LiH³⁺ at a bond length of 10, lowest δ state: a lower bound from the local energy, built term by term

An electron moves around two fixed nuclei on the z axis: A, of charge 3, at z = −5, and B, of charge 1, at z = 5. Its distances are a from A and b from B. E is the lowest level with angular momentum 2 about the z axis. In atomic units, without the constant Coulomb energy between A and B,
  H = −∇²/2 + V, with V = −3/a − 1/b.
A large variational calculation gives E ≈ −0.596845 (computed), and the continuum for this symmetry starts at 0. The task is to prove a lower bound without a basis set.

The configurations are |a − b| ≤ 10 ≤ a + b. Let c = (a² + b² − 100)/(2ab), the cosine of the angle between the directions to A and B. The lowest state is unique and has no nodes beyond those that its symmetry forces, so it is χ times a function of a and b, where χ = (x + iy)². As ∇²χ = 0, ∇²(χf) = χΔf, where Δf = ∇²f + 2∇χ·∇f/χ. Then
  |∇a|² = 1, |∇b|² = 1, ∇a·∇b = c, Δa = 6/a, Δb = 6/b.

The local energy of φ = χ exp(−S) is
  W = Hφ/φ = V + ΔS/2 − |∇S|²/2.
For any state ψ of this form, integration by parts gives ⟨ψ|H − W|ψ⟩ = ∫|∇ψ − ψ∇φ/φ|²/2 ≥ 0, so E ≥ inf W (Barta's inequality). Here S must be finite inside the region. It may have cusps, but no kink across a surface, which would add a delta function to W. W is concave in the coefficients of S, so optimizing them is a convex problem with one constraint for each configuration, and only a few constraints are active. Adding a multiple of f to S changes W at the rate Δf/2 − ∇S·∇f. It can raise the best bound by at most its coefficient times the sum of these rates, weighted by the active constraints' Lagrange multipliers. Limits are for ε → 0⁺. Where W diverges, the constraint is that its leading coefficient is not negative, and the rates are those of that coefficient. The rates use the printed coefficients. Multipliers and optimized values are only computed. The multipliers add up to 1, apart from those where W diverges, and negligible ones are left out. “Proved” means that W ≥ the bound, with its denominators cleared, was verified rigorously for all configurations by Bernstein subdivision. Proved bounds are rounded down, and the gaps and their percentages come from the bounds and E as printed.

Start with S = αa + βb, for which
  W = 3(α − 1)/a + (3β − 1)/b − α²/2 − β²/2 − αβc.
With β = 0.334 and α = 1, E ≥ −0.89 is proved, which leaves a gap of 0.29 to the computed E.
At the optimum, the active constraints are:
  (1) a = 15, b = 5 (on the axis, on the side of B): W = −α²/2 − αβ − β²/2 + α/5 + 3β/5 − 2/5, multiplier 1
  (2) a = ε, b = 10 + ε (at A): εW → 3α − 3, multiplier 0.38
  (3) a = 10 + ε, b = ε (at B): εW → 3β − 1, multiplier 0.24
Constraint (1) lies on a = 10 + b, where
  W = (3β − 1)/b − (α + β)²/2 + 3(α − 1)/(10 + b).

Each new term comes from a scan of simple ones, with constants sized from the variational wave function. Every candidate in turn is added, with all the coefficients roughly optimized, and one is picked by how much of the gap it closes, with a penalty for a long Δf. The other candidates shown are sampled afterwards, favouring those that gain, but leaving out any that beat it or nearly tie. Pairs of the candidates shown are tried too, though some may be skipped. A pair is kept only if it looks clearly better than those tried that include the term picked and have no tiny coefficient. The search also tries dropping a term that it added earlier, or changing any constant in it. These tries are reported only when they are adopted.

Round 1. About 30 candidates are tried for a term γf, including these:
  f = ab/(a + b), Δf = −2(100ab − 3a⁴ − 3a³b − 3ab³ − 3b⁴)/(ab(a + b)³).
  f = ln(a + b), Δf = 6/(a(a + b)) + 6/(b(a + b)) − 2(1 + c)/(a + b)².
  f = a/(a + b), Δf = 6/(a(a + b)) − 2(4 + c)/(a + b)² − 6a/(b(a + b)²) + 4a(1 + c)/(a + b)³.
  f = ln(a² + b²), Δf = 20(20 + a² + b²)/(a² + b²)².
  f = b/(10 + a), Δf = 6/(b(10 + a)) − 6b/(a(10 + a)²) − 2c/(10 + a)² + 2b/(10 + a)³.
One more from the sample is left out, because its weighted sum of rates is unreliable.
With all the coefficients optimized again:
  f | rates at (1), (2), (3) | weighted sum | best γ | bound
  ab/(a + b) | −0.50, 3, 3 | 1.4 | 0.49 | −0.621
  ln(a + b) | −0.098, 0.3, 0.3 | 0.088 | no gain (meaning under about 1% of what is left to gain)
  a/(a + b) | 0.016, 0.3, −0.3 | 0.058 | no gain
  ln(a² + b²) | −0.17, 0, 0 | −0.17 | no gain
  b/(10 + a) | −0.022, −0.3, 0.15 | −0.1 | −6.5 | −0.718
Keep ab/(a + b), so that S = αa + βb + γab/(a + b).
With γ = 0.5, β = 0.021 and α = 0.688, E ≥ −0.621 is proved, which leaves a gap of 0.024.
At the optimum, the active constraints are:
  (1) a = 3, b = 13 (on the axis, on the side of A): multiplier 0.54
  (2) a = 2.35, b = 7.65 (between A and B, on the side of A): multiplier 0.35
  (3) a = 13, b = 3 (on the axis, on the side of B): multiplier 0.11
Constraint (1) lies on a = b − 10, where
  W = (3β − 1)/b + 3(α − 1)/(b − 10) + 3γb/(2(b − 10)(b − 5)) + 3γ(b − 10)/(2b(b − 5)) + γ/(2(b − 5)) − 5γ(b − 10)/(4(b − 5)²) − 5γb/(4(b − 5)²) + γb(b − 10)/(2(b − 5)³) − (α + β + 0.5γ(b − 10)/(b − 5) + 0.5γb/(b − 5) − 0.5γb(b − 10)/(b − 5)²)²/2.

Round 2. About 25 candidates are tried for a term δf, including these:
  f = a/(a + b).
  f = ln(30 + ab), Δf = −5(600 − 42a² − 42b² − a³b − ab³)/(ab(30 + ab)²).
  f = a²/(50 + a²), Δf = 14/(50 + a²) − 22a²/(50 + a²)² + 8a⁴/(50 + a²)³.
  f = ln(a + b).
With all the coefficients optimized again:
  f | rates at (1), (2), (3) | weighted sum | best δ | bound
  a/(a + b) | 0.0019, −0.0048, −0.0019 | −0.00086 | no gain
  ln(30 + ab) | −0.059, 0.093, −0.059 | −0.0058 | −0.82 | −0.6156
  a²/(50 + a²) | 0.00072, 0.036, −0.025 | 0.010 | 1.8 | −0.6098
  ln(a + b) | −0.063, 0.17, −0.063 | 0.019 | 0.093 | −0.6192
Keep a²/(50 + a²), so that S = αa + βb + γab/(a + b) + δa²/(50 + a²).
With δ = 1.8, γ = 0.41, β = 0.016 and α = 0.597, E ≥ −0.6102 is proved, which leaves a gap of 0.013.
At the optimum, the active constraints are:
  (1) a = 4.1, b = 14.1 (on the axis, on the side of A): multiplier 0.599
  (2) a = 2, b = 8 (between A and B, on the side of A): multiplier 0.36
  (3) a = 11.8, b = 1.8 (on the axis, on the side of B): multiplier 0.04
  (4) a = 0.2, b = 10.2 (on the axis, on the side of A): multiplier 0.001

Round 3. About 25 candidates are tried for a term ηf, including these:
  f = b²/(30 + b²), Δf = 180(70 + b²)/(30 + b²)³.
  f = b²/(10 + b), Δf = 14/(10 + b) − 10b/(10 + b)² + 2b²/(10 + b)³.
  f = a/(a + b).
  f = a²/(10 + a²), Δf = 20(70 + 3a²)/(10 + a²)³.
  f = ln(300 + a² + b²), Δf = 20(440 + a² + b²)/(300 + a² + b²)².
  f = ln(a² + b²).
With all the coefficients optimized again:
  f | rates at (1), (2), (3), (4) | weighted sum | best η | bound
  b²/(30 + b²) | −0.015, 0.066, 0.083, −0.028 | 0.018 | 0.37 | −0.6051
  b²/(10 + b) | −0.68, 0.93, 0.25, −0.54 | −0.063 | −0.11 | −0.6053
  a/(a + b) | −0.0064, 0.017, −0.042, 1.3 | 0.0019 | 0.17 | −0.6095
  a²/(10 + a²) | −0.0567, 0.105, −0.00900, 0.652 | 0.0041 | no gain
  ln(300 + a² + b²) | −0.049, 0.069, −0.031, −0.019 | −0.0058 | −0.87 | −0.6053
  ln(a² + b²) | −0.13, 0.36, −0.11, −0.090 | 0.047 | 0.13 | −0.6056
Keep b²/(30 + b²), so that S = αa + βb + γab/(a + b) + δa²/(50 + a²) + ηb²/(30 + b²).
With η = 0.4, δ = 1.6, γ = 0.39, β = 0.007 and α = 0.614, E ≥ −0.6054 is proved, which leaves a gap of 0.0086.
At the optimum, the active constraints are:
  (1) a = 3.38, b = 10.76 (on the side of A): multiplier 0.885
  (2) a = 1.4, b = 8.6 (between A and B, on the side of A): multiplier 0.08
  (3) a = 12, b = 2 (on the axis, on the side of B): multiplier 0.03
  (4) a = 0.5, b = 10.5 (on the axis, on the side of A): multiplier 0.005

Round 4. About 18 candidates are tried for a term ζf, including these:
  f = ln(a + b).
  f = ab/(100 + ab), Δf = −100(10000 − 700a² − 100ab − 700b² − 3a³b − 3ab³)/(ab(100 + ab)³).
  f = a/(a + b).
  f = a²/(5 + a²), Δf = 14/(5 + a²) − 22a²/(5 + a²)² + 8a⁴/(5 + a²)³.
  f = a²/(10 + a²).
  f = b/(10 + a).
  f = ln(100 + ab), Δf = 6a/(b(100 + ab)) + 6b/(a(100 + ab)) + 2c/(100 + ab) − a²/(100 + ab)² − b²/(100 + ab)² − 2abc/(100 + ab)².
With all the coefficients optimized again:
  f | rates at (1), (2), (3), (4) | weighted sum | best ζ | bound
  ln(a + b) | −0.024, 0.25, −0.029, 0.37 | −0.00026 | no gain
  ab/(100 + ab) | −0.013, 0.084, 0.025, 0.47 | −0.0017 | −0.52 | −0.6047
  a/(a + b) | −0.0074, 0.084, −0.031, 0.42 | 0.0013 | no gain
  a²/(5 + a²) | −0.047, 0.33, −0.0047, 1.0 | −0.010 | −0.039 | −0.6050
  a²/(10 + a²) | −0.041, 0.26, −0.0088, 0.56 | −0.013 | −0.11 | −0.6045
  b/(10 + a) | −0.00066, 0.049, 0.024, −0.54 | 0.0014 | 0.32 | −0.6049
  ln(100 + ab) | −0.0134, 0.0967, 0.0371, 0.497 | −0.00053 | no gain
Keep a²/(10 + a²), so that S = αa + βb + γab/(a + b) + δa²/(50 + a²) + ηb²/(30 + b²) + ζa²/(10 + a²).
With ζ = −0.1, η = 0.6, δ = 1.6, γ = 0.4, β = 0 and α = 0.628, E ≥ −0.6046 is proved, which leaves a gap of 0.0078.
At the optimum, the active constraints are:
  (1) a = 3.65, b = 11.09 (on the side of A): multiplier 0.78
  (2) a = 1.55, b = 8.98 (on the side of A): multiplier 0.18
  (3) a = 12.7, b = 2.7 (on the axis, on the side of B): multiplier 0.04

Round 5. Try other constants in the term a²/(50 + a²), written as a²/(k + a²):
  k = 20: −0.6074
  k = 100: −0.6031
  k = 300: −0.6160
Keep k = 100, so that S = αa + βb + γab/(a + b) + δa²/(100 + a²) + ηb²/(30 + b²) + ζa²/(10 + a²).
With ζ = 0.1, η = 0.7, δ = 3, γ = 0.45, β = −0.004 and α = 0.553, E ≥ −0.6033 is proved, which leaves a gap of 0.0065.
At the optimum, the active constraints are:
  (1) a = 3.81, b = 11.33 (on the side of A): multiplier 0.707
  (2) a = 1.81, b = 8.97 (on the side of A): multiplier 0.25
  (3) a = 13.1, b = 3.1 (on the axis, on the side of B): multiplier 0.04
  (4) a = 0.3, b = 10.3 (on the axis, on the side of A): multiplier 0.003

Round 6. About 8 candidates are tried for a term κf, including these:
  f = ln(a + b).
  f = ab/(10 + ab), Δf = −10(1000 − 70a² − 100ab − 70b² − 3a³b − 3ab³)/(ab(10 + ab)³).
  f = ln(10 + ab), Δf = −5(200 − 14a² − 14b² − a³b − ab³)/(ab(10 + ab)²).
  f = a/(a + b).
With all the coefficients optimized again:
  f | rates at (1), (2), (3), (4) | weighted sum | best κ | bound
  ln(a + b) | −0.039, 0.13, −0.063, 0.76 | 0.0047 | 1.2 | −0.6012
  ab/(10 + ab) | −0.023, 0.066, −0.030, 4.9 | 0.014 | 0.75 | −0.6010
  ln(10 + ab) | −0.091, 0.22, −0.10, 6.8 | 0.0071 | no gain
  a/(a + b) | −0.0099, 0.038, −0.00089, 0.81 | 0.0049 | 0.95 | −0.6008
Keep a/(a + b), so that S = αa + βb + γab/(a + b) + δa²/(100 + a²) + ηb²/(30 + b²) + ζa²/(10 + a²) + κa/(a + b).
With κ = 1, ζ = −0.03, η = 0.6, δ = 3.5, γ = 0.431, β = 0.0106 and α = 0.506, E ≥ −0.601 is proved, which leaves a gap of 0.0042.

In all, S = 0.506a + 0.0106b + 0.431ab/(a + b) + 3.5a²/(100 + a²) + 0.6b²/(30 + b²) − 0.03a²/(10 + a²) + a/(a + b)
gives E ≥ −0.601. The gap is 1.4% of the first one, and 0.70% of the binding energy. Optimized, all the terms give −0.6008, and leaving out one that was added earlier would give:
  without ab/(a + b): −0.89
  without a²/(100 + a²): −0.6154
  without b²/(30 + b²): −0.6092
  without a²/(10 + a²): −0.6008